The vorticity at which a superconducting disc nucleates in a non-uniform field

The linearized Ginzburg–Landau operator H = (−i∇ − A)² + 4r² acts on the continuum disc r < 1, with ∂ψ/∂r = −2ψ at r = 1. The field is B = 4 + 8r², so A_φ = 2r + 2r³. Which angular factor e^(imφ) has the lowest level E, and what is E?

Bounds are rounded outwards (lower ones down, upper ones up). Gaps come from the printed numbers.

The enclosed flux is Φ = 2r² + 2r⁴ quanta, and sector m has the potential (m − Φ)²/r² + 4r². Since 0 ≤ Φ ≤ 4, any m < 0 or m > 4 has a higher potential everywhere than the nearer of those two, and can't be lowest. Put x = r² and write the radial function as r^|m| f(x). For f > 0 obeying the boundary conditions, a sector's lowest level lies within the range of Hf/f (Barta). When its numerator and denominator are expanded in x^j(1 − x)^(n − j), with n the larger degree, Hf/f is a weighted mean of the ratios of their coefficients. Numerical solutions suggest separating the sectors at 7.9.

m = 0: Hf = −4x f″ − 4f′ + (8x + 8x² + 4x³)f, with f′(1) = −f(1).
  f = 6 − 11x + 9x² − 4x³ + x⁴, f′ = −11 + 18x − 12x² + 4x³,
  Hf/f = (44 − 96x + 104x² − 56x³ − 4x⁴ + 12x⁵ − 8x⁶ + 4x⁷)/(6 − 11x + 9x² − 4x³ + x⁴).
The ratios are 44/6 ≈ 7.33, 212/31 ≈ 6.84, 452/69 ≈ 6.55, 564/86 ≈ 6.56, 432/65 ≈ 6.65, 188/30 ≈ 6.27, 32/8 ≈ 4.00, 0/1 ≈ 0.00, all below 7.9.

m = 1: Hf = −4x f″ − 8f′ − (4 − 4x − 8x² − 4x³)f, with f′(1) = −(3/2)f(1).
  f = 10 − 15x + 9x² − 2x³, f′ = −15 + 18x − 6x²,
  Hf/f = (80 − 116x + 80x² − 36x³ + 4x⁴ + 20x⁵ − 8x⁶)/(10 − 15x + 9x² − 2x³).
The ratios are 80/10 ≈ 8.00, 364/45 ≈ 8.09, 700/84 ≈ 8.33, 724/84 ≈ 8.62, 416/48 ≈ 8.67, 140/15 ≈ 9.33, 24/2 ≈ 12.00, all above 7.9.

m = 2: Hf = −4x f″ − 12f′ − (8 − 8x² − 4x³)f, with f′(1) = −2f(1).
  f = 5 − 7x + 4x² − x³, f′ = −7 + 8x − 3x²,
  Hf/f = (44 − 72x + 68x² − 28x³ + 4x⁴ + 8x⁵ − 4x⁶)/(5 − 7x + 4x² − x³).
The ratios are 44/5 ≈ 8.80, 192/23 ≈ 8.35, 368/44 ≈ 8.36, 404/45 ≈ 8.98, 268/26 ≈ 10.31, 108/8 ≈ 13.50, 20/1 ≈ 20.00, all above 7.9.

m = 3: Hf = −4x f″ − 16f′ − (12 + 4x − 8x² − 4x³)f, with f′(1) = −(5/2)f(1).
  f = 12 − 15x + 5x², f′ = −15 + 10x,
  Hf/f = (96 − 68x + 96x² − 92x³ − 20x⁴ + 20x⁵)/(12 − 15x + 5x²).
The ratios are 96/12 ≈ 8.00, 412/45 ≈ 9.16, 784/65 ≈ 12.06, 748/45 ≈ 16.62, 292/15 ≈ 19.47, 32/2 ≈ 16.00, all above 7.9.

m = 4: Hf = −4x f″ − 20f′ − (16 + 8x − 8x² − 4x³)f, with f′(1) = −3f(1).
  f = 7 − 9x + 3x², f′ = −9 + 6x,
  Hf/f = (68 − 56x + 80x² − 68x³ − 12x⁴ + 12x⁵)/(7 − 9x + 3x²).
The ratios are 68/7 ≈ 9.71, 284/26 ≈ 10.92, 536/37 ≈ 14.49, 516/25 ≈ 20.64, 208/8 ≈ 26.00, 24/1 ≈ 24.00, all above 7.9.

So the ground state has m = 0. Polynomials fitted to flatten Hf/f about the numerical energies, checked exactly, for it and for m = 1, which lies about 1.93 higher:
degree | E ≥ | E ≤ | m = 1 level ≥ | ≤ | E's gap/splitting | seconds
3 | 6.35 | 7.15 | 8.40 | 8.92 | 0.41 | 0.01
4 | 6.709 | 6.785 | 8.637 | 8.713 | 0.039 | 0.02
6 | 6.7441 | 6.7452 | 8.66989 | 8.67056 | 5.7e-4 | 0.02
8 | 6.744652 | 6.744671 | 8.6702285 | 8.6702313 | 9.8e-6 | 0.03

The candidate sectors' lowest levels are about 6.745 (m = 0), 8.670 (m = 1), 11.032 (m = 2), 14.672 (m = 3) and 19.983 (m = 4).

The lowest sector as B is scaled:
factor | m | lower | upper
0.3 | 0 | 4.2970 | 4.2971
0.55 | 0 | 4.9540 | 4.9541
0.85 | 0 | 6.0914 | 6.0915
1 | 0 | 6.7446 | 6.7447
1.1 | 0 | 7.1958 | 7.1959